Weighted cluster bounds for the Hubbard model with exchange on the Tasaki square lattice at n = 8/9

Spin-½ electrons move on an infinite two-dimensional lattice with sites A, B and C in each cell. Each cell's bonds, with the far end's cell offset in brackets, are of two types:
  α (base): A–A(1,0), A–A(0,1), with t = 1, J = 2
  β (teeth): A–B, A–C, B–A(1,0), C–A(0,1), with t = 2, J = 8
Coordination numbers are 8 for A, and 2 for B and C.

  H = Σ_bonds [−t T_ij + J S_i·S_j] + Σ_sites U d_i,

with T_ij = Σ_σ (c†_iσ c_jσ + h.c.), n_i = n_i↑ + n_i↓, d_i = n_i↑ n_i↓ and S_i the spin at i. Here U = 10. There are n = 8/9 electrons per site, or 8/3 per cell, and e is the ground-state energy per site. How well do clusters of 2 to 8 sites bound e from below?

Bounds are rounded outwards (lower ones down, upper ones up), and levels are rounded down unless marked “about”. Unless stated otherwise, gaps and percentages come from the printed numbers.

Single bonds. Sharing each site's terms equally among its bonds writes H − μ Σ n_i, with μ = −10, as a sum of two-site operators h.
  α, 2 per cell (1 = A, 2 = A): h = −T_12 + 2 S_1·S_2 + 1.25(d_1 + d_2) + 1.25(n_1 + n_2). Its covalent and even ionic singlets form [[1, −2], [−2, 3.75]]. With N = 0 to 4 electrons the lowest levels are 0, 0.25, 2.375 − 0.125√377 ≥ −0.0521, 4 and 7.5.
  β, 4 per cell (1 = A, 2 = B): h = −2 T_12 + 8 S_1·S_2 + 1.25 d_1 + 5 d_2 + 1.25 n_1 + 5 n_2. Its covalent and two ionic singlets form [[0.25, −2√2, −2√2], [−2√2, 3.75, 0], [−2√2, 0, 15]]. The levels are 0, 3.125 − 0.125√481 ≥ 0.3835, −1.6977, 8.25 and 18.75.
A cell has ⟨Σ n_i⟩ = 8/3, so e ≥ [2 × (−0.0521) + 4 × (−1.6977) − 10 × 8/3]/3 ≥ −11.1873.

Upper bounds come from trial states. Uncorrelated sites, filled at random so as to minimize just the on-site terms, have energy 0. A Hartree–Fock state in a tripled cell (local spins up to 0.46, a net spin of 0.15 per site, densities that differ by up to 0.52 on equivalent sites) gives e ≤ −2.8441. Separate strips holding 5/6 of the bonds, in matrix-product states of bond dimension 120, give e ≤ −3.6686. A gap is the distance from a lower bound to −3.6686, relative to the energy 3.6686 gained over the uncorrelated sites.

Anderson's clusters. Averaging a ground state over the lattice's symmetries keeps its energy and gives equivalent terms equal means. The equivalent sites are B ~ C. So if a cluster operator h has the same total coefficient, for each type of term, as one cell of H − μ Σ n_i, then 3e − (8/3)μ = ⟨h⟩, which is at least the lowest level λ of h over all sectors of particle number and Sᶻ. Each bound has its own best μ, and a cluster's means refer to a mixture of the lowest states of h with the right density. The table gives the lower bound on e when each total is shared equally, and when the shares are optimized. Sites are named by position, so B10 is site B of cell (1,0).
row | sites | shape | bonds | largest sector | equal weights | optimized | gap | seconds
(a) | A00 B00 A10 | triangle | 1α 2β | 9 | −6.3288 | −6.3288 | 73% | <0.1
(b) | A00 B00 C00 A01 | triangle, one dangling site | 1α 3β | 36 | −6.4199 | −5.8920 | 61% | 0.1
(c) | A00 B00 C00 A01 A10 | two triangles | 2α 4β | 100 | −6.0742 | −5.7082 | 56% | 0.1
(d) | A00 B00 C00 A01 B01 A10 | two triangles, one dangling site | 2α 5β | 400 | −5.9390 | −5.5506 | 51% | 0.7
(e) | A01 B01 A10 C10 A11 B11 | two triangles, one dangling site | 2α 5β | 400 | −5.8725 | −4.8675 | 33% | 0.6
(f) | A00 B00 C00 A01 B01 A10 A11 | three triangles, 4-ring | 4α 6β | 1225 | −5.9199 | −5.4638 | 49% | 1
(g) | A01 B01 A10 C10 A11 B11 A21 | three triangles | 3α 6β | 1225 | −5.9426 | −4.8479 | 32% | 1
(h) | A00 B00 C00 A01 B01 A10 C10 A11 | four triangles, 4-ring | 4α 8β | 4900 | −5.3431 | −5.3431 | 46% | 2
(i) | A01 B01 A10 C10 A11 B11 C11 A12 | three triangles, one dangling site | 3α 7β | 4900 | −5.6465 | −4.2628 | 16% | 19
With equal weights (b), (f) and (g) each lose to some smaller cluster. Optimized, (e) with 6 sites beats every equal-weight row. At equal size, optimized (g) beats (f) and (i) beats (h) despite having fewer bonds.

Number the sites as listed, from 1. Row (b) has bonds α 14, β 12 13 34. Its optimized weights, at μ = −2.62, round to
  h = −2 T_14 − 3.14 T_12 − 3.29 T_13 − 1.57 T_34 + 4 S_1·S_4 + 8.69 S_1·S_2 + 15.9 S_1·S_3 + 7.41 S_3·S_4 + 6.63 d_1 + 3.37 d_4 + 12.6 d_2 + 7.4 d_3 + 3.14 n_1 − 0.52 n_4 + 1.51 n_2 + 3.73 n_3.
With 0, 1, 2, … electrons the lowest levels are about 0.00, −3.37, −10.698, −10.693, −10.687, −5.19, 9.08, 29.38, 45.72. The proved minimum gives e ≥ [−10.6982 − 2.62 × 8/3]/3 ≥ −5.8950. A separate certificate, not shown, has less rounded coefficients, and its own minimum over all particle numbers gives −5.8920.

Row (d) has bonds α 14 16, β 12 13 26 34 45. Its optimized weights, at μ = −1.94, round to
  h = −1.32 T_14 − 0.68 T_16 − 1.97 T_12 − 2.41 T_13 − 0.56 T_26 − 1.88 T_34 − 1.18 T_45 + 2.41 S_1·S_4 + 1.59 S_1·S_6 + 7.18 S_1·S_2 + 9.91 S_1·S_3 + 2.58 S_2·S_6 + 8.5 S_3·S_4 + 3.83 S_4·S_5 + 5.72 d_1 + 3.37 d_4 + 0.91 d_6 + 6.76 d_2 + 8.97 d_3 + 4.27 d_5 + 0.99 n_1 + 1.12 n_4 − 0.17 n_6 + 0.89 n_2 + 2.46 n_3 + 0.53 n_5.
The levels are about 0.00, −2.96, −8.69, −9.68, −11.483, −11.479, −11.478, −9.81, −4.37, 5.02, 13.81, 28.90, 41.64. The proved minimum gives e ≥ [−11.4827 − 1.94 × 8/3]/3 ≥ −5.5521. A separate certificate with less rounded coefficients gives −5.5506.

Row (e) has bonds α 15 35, β 12 25 34 45 56. Its optimized weights, at μ = −1.53, round to
  h = −2(T_15 + T_35)/2 − 0.55(T_12 + T_34)/2 − 4.98(T_25 + T_45)/2 − 2.47 T_56 + 4(S_1·S_5 + S_3·S_5)/2 + 2.11(S_1·S_2 + S_3·S_4)/2 + 20.38(S_2·S_5 + S_4·S_5)/2 + 9.51 S_5·S_6 + 1.95(d_1 + d_3)/2 + 8.05 d_5 + 13.36(d_2 + d_4)/2 + 6.64 d_6 − 0.9(n_1 + n_3)/2 + 2.43 n_5 + 1.88(n_2 + n_4)/2 + 1.18 n_6.
The levels are about 0.00, −3.10, −9.21, −9.83, −10.31, −10.523, −10.523, −9.97, −9.27, 0.16, 9.03, 25.50, 39.18. The proved minimum gives e ≥ [−10.5230 − 1.53 × 8/3]/3 ≥ −4.8677. A separate certificate with less rounded coefficients gives −4.8675.

Row (g) has bonds α 15 35 57, β 12 25 34 45 56 67. In its certificate, at μ = −1.53, h is the sum over rows of the coefficient times the average of the operators.
operators | equal share | mean at equal shares (uncertified) | optimized coefficient, rounded
T_ij on β bonds, total −8:
  T_12, T_34, T_67 | 1/2 | 1.08 | −0.73
  T_25, T_45, T_56 | 1/2 | 0.64 | −7.27
d_i on A, total 10:
  d_1, d_3, d_7 | 3/4 | 0.04 | 2.79
  d_5 | 1/4 | 0.04 | 7.21
S_i·S_j on β bonds, total 32:
  S_1·S_2, S_3·S_4, S_6·S_7 | 1/2 | −0.52 | 1.93
  S_2·S_5, S_4·S_5, S_5·S_6 | 1/2 | −0.16 | 30.07
n_i on A, total 1.53:
  n_1, n_3, n_7 | 3/4 | 0.86 | −1.19
  n_5 | 1/4 | 0.67 | 2.72
The terms that leave no choice add −2(T_15 + T_35 + T_57)/3 + 20(d_2 + d_4 + d_6)/3 + 4(S_1·S_5 + S_3·S_5 + S_5·S_7)/3 + 3.06(n_2 + n_4 + n_6)/3.
The levels are about 0.00, −2.78, −8.71, −9.22, −9.81, −10.14, −10.464, −10.467, −9.90, −9.34, −8.68, 0.77, 9.66, 25.98, 39.18. The proved minimum gives e ≥ [−10.4673 − 1.53 × 8/3]/3 = −4.8491. A separate certificate with less rounded coefficients gives −4.8479. Equal weights let ⟨T_12⟩ exceed ⟨T_25⟩ by 0.44, and the optimum brings both to about 0.68.

Reweighting (g) gains 1.0947, or 48% of its gap at equal weights. By the unrounded bounds of separate runs, reweighting only S_i·S_j gives 64% of that gain, only T_ij gives 16%, only n_i gives 3% and only d_i gives under 1%. Reweighting all but S_i·S_j gives 38%, all but T_ij gives 86%, all but n_i gives 90% and all but d_i gives 99%.

The gap 1.1793 of (g) splits among the terms of H by the difference of their uncertified means:
term | coefficient per site | mean in the bound | in the best trial state | part of the gap
T_ij on α bonds | −2/3 | 0.1546 | 0.0377 | 0.078
T_ij on β bonds | −8/3 | 0.6835 | 0.4276 | 0.682
d_i on A | 10/3 | 0.0482 | 0.0379 | −0.034
d_i on B and C | 20/3 | 0.0206 | 0.0157 | −0.033
S_i·S_j on α bonds | 4/3 | 0.1046 | 0.0732 | −0.042
S_i·S_j on β bonds | 32/3 | −0.3150 | −0.2655 | 0.528

Result: −4.2628 ≤ e ≤ −3.6686, a gap of 16%. The lower bound comes from row (i), by a separate certificate that is not shown. The best mean-field energy found, −2.8441, is too high by 0.8245 to 1.4187.